Sturmian bounds for Li₄H₅¹⁶⁺ as a centred tetrahedron with a larger concentric tetrahedron

Nucleus 1 (charge 1) is at the origin; nuclei 2–5 (charge 3) are 0.64 from the origin along (1,1,1), (1,−1,−1), (−1,1,−1) and (−1,−1,1); nuclei 6–9 (charge 1) are 1.28 from the origin along (1,1,1), (1,−1,−1), (−1,1,−1) and (−1,−1,1). They are held fixed. An electron in ℝ³, at distances r₁, …, r₉ from them, has H = −½Δ − 1/r₁ − 3/r₂ − 3/r₃ − 3/r₄ − 3/r₅ − 1/r₆ − 1/r₇ − 1/r₈ − 1/r₉ in atomic units. We enclose its ground energy E.

Bounds are rounded outwards (lower ones down, upper ones up), and the ratios Mv/v up for E's lower bound and down for its upper one. Gaps and percentages of −E come from the printed bounds.

The point group Td makes the sites within {2–5} and {6–9} equivalent. The table gives the distances Rᵢⱼ, the potential of the other charges Zⱼ, and ⟨H⟩ (rounded up) in each nucleus's own 1s orbital. Distances, overlaps and matrices are shown rounded, but used unrounded.
site | to 1 | to 2–5 | to 6–9 | Σ Zⱼ/Rᵢⱼ | 1s energy
1 | – | 0.64 (×4) | 1.28 (×4) | 21.9 | −13.2
2 | 0.64 | 1.05 (×3) | 0.64, 1.61 (×3) | 13.6 | −17.8
6 | 1.28 | 0.64, 1.61 (×3) | 2.09 (×3) | 12.5 | −10.0
Site 2 gives E ≤ −17.8, and merging all 17 units of charge gives E ≥ −144.5.

In the inner product of −½Δ + k²/2, k/rᵢ = Σₙ Pᵢₙ/n, where Pᵢₙ projects on the n² Sturmians of shell n about site i (hydrogen orbitals, all with exponent k). So H ≥ −k²/2 exactly when K = Σ ZᵢPᵢₙ/n is at most k (Birman–Schwinger). Past shell N, replacing 1/n by 1/(N+1) raises K and gives a lower bound on E, while replacing it by 0 gives an upper bound. As Σₙ Pᵢₙ = 1, either leaves a finite matrix.

For N = 1, K ≤ 8.5 + ½Σ ZᵢPᵢ₁, and that sum's nonzero eigenvalues are those of Mᵢⱼ = S(Rᵢⱼ)Zⱼ, with the overlap S(R) = (1+kR)e^(−kR). For a positive v, the top one lies between the least and greatest (Mv)ᵢ/vᵢ (Collatz–Wielandt). At k = 10.1, S(0.64) = 0.012 and the rest are under 0.0005. Here are M, with its columns summed over equivalent sites, and a v:
M | 1 | 2–5 | 6–9 | v | Mv/v
1 | 1 | 0.140 | <0.001 | 1 | 1.140
2 | 0.012 | 3.003 | 0.012 | 1 | 3.026
6 | <0.001 | 0.035 | 1.000 | 1 | 1.035
So K ≤ 8.5 + 3.026/2 ≤ 10.1, and E ≥ −51.005.
For the upper bound, K ≥ Σ ZᵢPᵢ₁. At k = 4, S(0.64) = 0.275, S(1.05) = 0.079, S(1.28) = 0.037, S(1.61) = 0.012 and S(2.09) = 0.0022. Here are M, with its columns summed over equivalent sites, and a v:
M | 1 | 2–5 | 6–9 | v | Mv/v
1 | 1 | 3.302 | 0.146 | 4 | 4.339
2 | 0.275 | 3.713 | 0.311 | 4 | 4.065
6 | 0.037 | 0.932 | 1.007 | 1 | 4.881
So K reaches 4.065 ≥ 4, and E ≤ −8.

More shells, with k tuned, give these bounds in interval arithmetic. Only functions invariant under Td are needed, as the ground state is positive.
N | functions | tail 17/(N+1) | lower | upper | gap/(−E) | time
1 | 3 | 17/2 | −50.1 | −8.2 | 204% | 30 ms
2 | 8 | 17/3 | −29.8 | −12.0 | 87% | 30 ms
3 | 15 | 17/4 | −23.1 | −15.9 | 35% | 20 ms
4 | 27 | 17/5 | −21.4 | −18.3 | 15% | 30 ms
6 | 65 | 17/7 | −20.72 | −20.10 | 3.0% | 40 ms
8 | 128 | 17/9 | −20.62 | −20.43 | 0.92% | 70 ms
12 | 350 | 17/13 | −20.570 | −20.515 | 0.27% | 0.2 s
16 | 743 | 1 | −20.559 | −20.535 | 0.12% | 0.8 s
20 | 1354 | 17/21 | −20.555 | −20.542 | 0.063% | 3.7 s
From N = 12 to 20 the gap falls like N^−2.8. The upper bound passes site 2's −17.8 by N = 4. An uncertified Ritz calculation in 423 Gaussians gives −20.550.

A cut only misprices the weight beyond it. Here, uncertified, are the N = 20 trial state's weights ⟨Pᵢₙ⟩ in percent, the Gaussians' ⟨1/rᵢ⟩ = −∂E/∂Zᵢ, and the same derivative of the N = 2 lower bound.
site | n=1 | 2 | 3 | 4 | 5 | 6 | 7 | n>7 | ⟨1/rᵢ⟩ | at N=2
1 | 31.7 | 42.9 | 16.7 | 5.6 | 1.3 | 0.4 | 0.3 | 1.1 | 2.33 | 2.64
2 | 13.3 | 19.9 | 29.5 | 25.3 | 7.2 | 1.0 | 1.4 | 2.4 | 1.60 | 3.70
6 | 0.2 | 2.1 | 9.0 | 19.5 | 26.3 | 24.1 | 11.5 | 7.3 | 0.799 | 2.48
So ⟨−½Δ⟩ ≈ −20.55 + 2.33 + 12×1.60 + 4×0.799 ≈ 4.2. Cutting only some sites from 16 shells to 2 drops the lower bound from −20.56 to −24.17 for {2–5} (18% of −E), −22.84 for {6–9} (11%) and −20.61 for {1} (0.24%).

Taking one nucleus away, with the others fixed, releases its repulsion less the rise in E:
removed | N | new E | repulsion lost | net energy released
1 | 16 | [−18.381, −18.352] | 21.875 | [19.672, 19.714]
2 | 12 | [−16.821, −16.763] | [40.797, 40.798] | [37.005, 37.077]
6 | 12 | [−19.789, −19.740] | [12.491, 12.492] | [11.676, 11.739]
Losing nucleus 2 provably releases most among these.